Eleven impenetrable particles of unequal masses

Point particles of masses 3, 1, 6, 1, 6, 3, 1, 3, 6, 3 and 6 keep that order in a hard box of length 1. H = −Σ(1/mᵢ)∂ᵢ², and ψ vanishes at every contact, so this is a billiard in an 11-simplex. Bound its ground energy E, in units of π².

Bounds are rounded outwards (lower ones down, upper ones up). Percentages come from the printed bounds.

Equal masses m are free fermions with E = 506/m, and adding mass lowers E, so 253/3 ≤ E ≤ 506.

Let s₀, …, s₁₁ be the gaps. Their product φ is positive, and its local energy Hφ/φ, whose minimum is a lower bound (Barta), is 2/(3s₀s₁) + 2/(s₁s₂) + 1/(3s₂s₃) + 2/(s₃s₄) + 1/(3s₄s₅) + 2/(3s₅s₆) + 2/(s₆s₇) + 2/(3s₇s₈) + 1/(3s₈s₉) + 2/(3s₉s₁₀) + 1/(3s₁₀s₁₁). Apply AM–GM with the weights (5, 7, 2, 8, 2, 4, 7, 4, 3, 4, 4)/50. The resulting monomial is least at s = (5, 12, 9, 10, 10, 6, 11, 11, 7, 7, 8, 4)/100, so π²E ≥ 8×50³/(4⁴·5⁵·6⁶·7²⁸·8¹⁶·9⁹·10²⁰·11²²·12²⁸·15⁵·18³·24⁴)^(1/50), or E ≥ 124.2.

Dropping the kinetic energy of every (k + 1)-th particle turns it into a wall that may stand anywhere. A block between walls costs e/length², and by Hölder the blocks together cost at least (Σ∛e)³. Unequal blocks are triangles and tetrahedra, certified by finite elements. Their e and all cube roots are rounded down.

k | frozen particles | blocks' masses and e | cost
1 | 1, 3, 5, 7, 9, 11 | (1) 1; (1) 1; (3) 1/3; (3) 1/3; (3) 1/3 | (1 + 1 + 0.693 + 0.693 + 0.693)³ ≥ 67.86
1 | 2, 4, 6, 8, 10 | (3) 1/3; (6) 1/6; (6) 1/6; (1) 1; (6) 1/6; (6) 1/6 | (0.693 + 0.550 + 0.550 + 1 + 0.550 + 0.550)³ ≥ 59.00
2 | 1, 4, 7, 10 | (1, 6) 2.475; (6, 3) 1.214; (3, 6) 1.214; (6) 1/6 | (1.352 + 1.066 + 1.066 + 0.550)³ ≥ 65.64
2 | 2, 5, 8, 11 | (3) 1/3; (6, 1) 2.475; (3, 1) 3.111; (6, 3) 1.214 | (0.693 + 1.352 + 1.459 + 1.066)³ ≥ 95.44
2 | 3, 6, 9 | (3, 1) 3.111; (1, 6) 2.475; (1, 3) 3.111; (3, 6) 1.214 | (1.459 + 1.352 + 1.459 + 1.066)³ ≥ 151.9
3 | 1, 5, 9 | (1, 6, 1) 9.806; (3, 1, 3) 7.028; (3, 6) 1.214 | (2.140 + 1.915 + 1.066)³ ≥ 134.2
3 | 2, 6, 10 | (3) 1/3; (6, 1, 6) 4.941; (1, 3, 6) 6.090; (6) 1/6 | (0.693 + 1.703 + 1.826 + 0.550)³ ≥ 108.6
3 | 3, 7, 11 | (3, 1) 3.111; (1, 6, 3) 6.416; (3, 6, 3) 3.907 | (1.459 + 1.858 + 1.575)³ ≥ 117.0
3 | 4, 8 | (3, 1, 6) 5.925; (6, 3, 1) 6.090; (6, 3, 6) 2.964 | (1.809 + 1.826 + 1.436)³ ≥ 130.4

Each particle moves in k of its k + 1 rows, so E ≥ 67.86 + 59.00 ≥ 126.8, E ≥ (65.64 + 95.44 + 151.9)/2 ≥ 156.4 and E ≥ (134.2 + 108.6 + 117.0 + 130.4)/3 ≥ 163.4. From above, try Πsᵃ, with a power a for each gap.

gap | adjacent Σ1/m | a | Σ(1/m)/(2a − 1) | mean s
s₀ | 1/3 | 5/4 | 2/9 | 3.5/47.5 = 0.074
s₁ | 1/3 + 1 = 4/3 | 7/4 | 8/15 | 4.5/47.5 = 0.095
s₂ | 1 + 1/6 = 7/6 | 7/4 | 7/15 | 4.5/47.5 = 0.095
s₃ | 1/6 + 1 = 7/6 | 7/4 | 7/15 | 4.5/47.5 = 0.095
s₄ | 1 + 1/6 = 7/6 | 7/4 | 7/15 | 4.5/47.5 = 0.095
s₅ | 1/6 + 1/3 = 1/2 | 5/4 | 1/3 | 3.5/47.5 = 0.074
s₆ | 1/3 + 1 = 4/3 | 7/4 | 8/15 | 4.5/47.5 = 0.095
s₇ | 1 + 1/3 = 4/3 | 7/4 | 8/15 | 4.5/47.5 = 0.095
s₈ | 1/3 + 1/6 = 1/2 | 5/4 | 1/3 | 3.5/47.5 = 0.074
s₉ | 1/6 + 1/3 = 1/2 | 5/4 | 1/3 | 3.5/47.5 = 0.074
s₁₀ | 1/3 + 1/6 = 1/2 | 5/4 | 1/3 | 3.5/47.5 = 0.074
s₁₁ | 1/6 | 1 | 1/6 | 3/47.5 = 0.063

With Σ(2a + 1) = 47.5 and the fourth column's sum, Dirichlet's integral gives π²E ≤ 46.5×45.5×(85/18)/4. A polynomial factor improves on it:

degree | terms | E ≤ | excess over 163.4 | time
0 | 1 | 253.1 | 55% | 9 ms
1 | 12 | 248.8 | 52% | 10 ms
2 | 78 | 228.8 | 40% | 30 ms
3 | 364 | 222.8 | 36% | 0.4 s

So 163.4 ≤ E ≤ 222.8, where the lower bound is that of k = 3. The last trial state has the mean gaps (0.065, 0.100, 0.096, 0.096, 0.096, 0.074, 0.101, 0.101, 0.073, 0.073, 0.072, 0.053).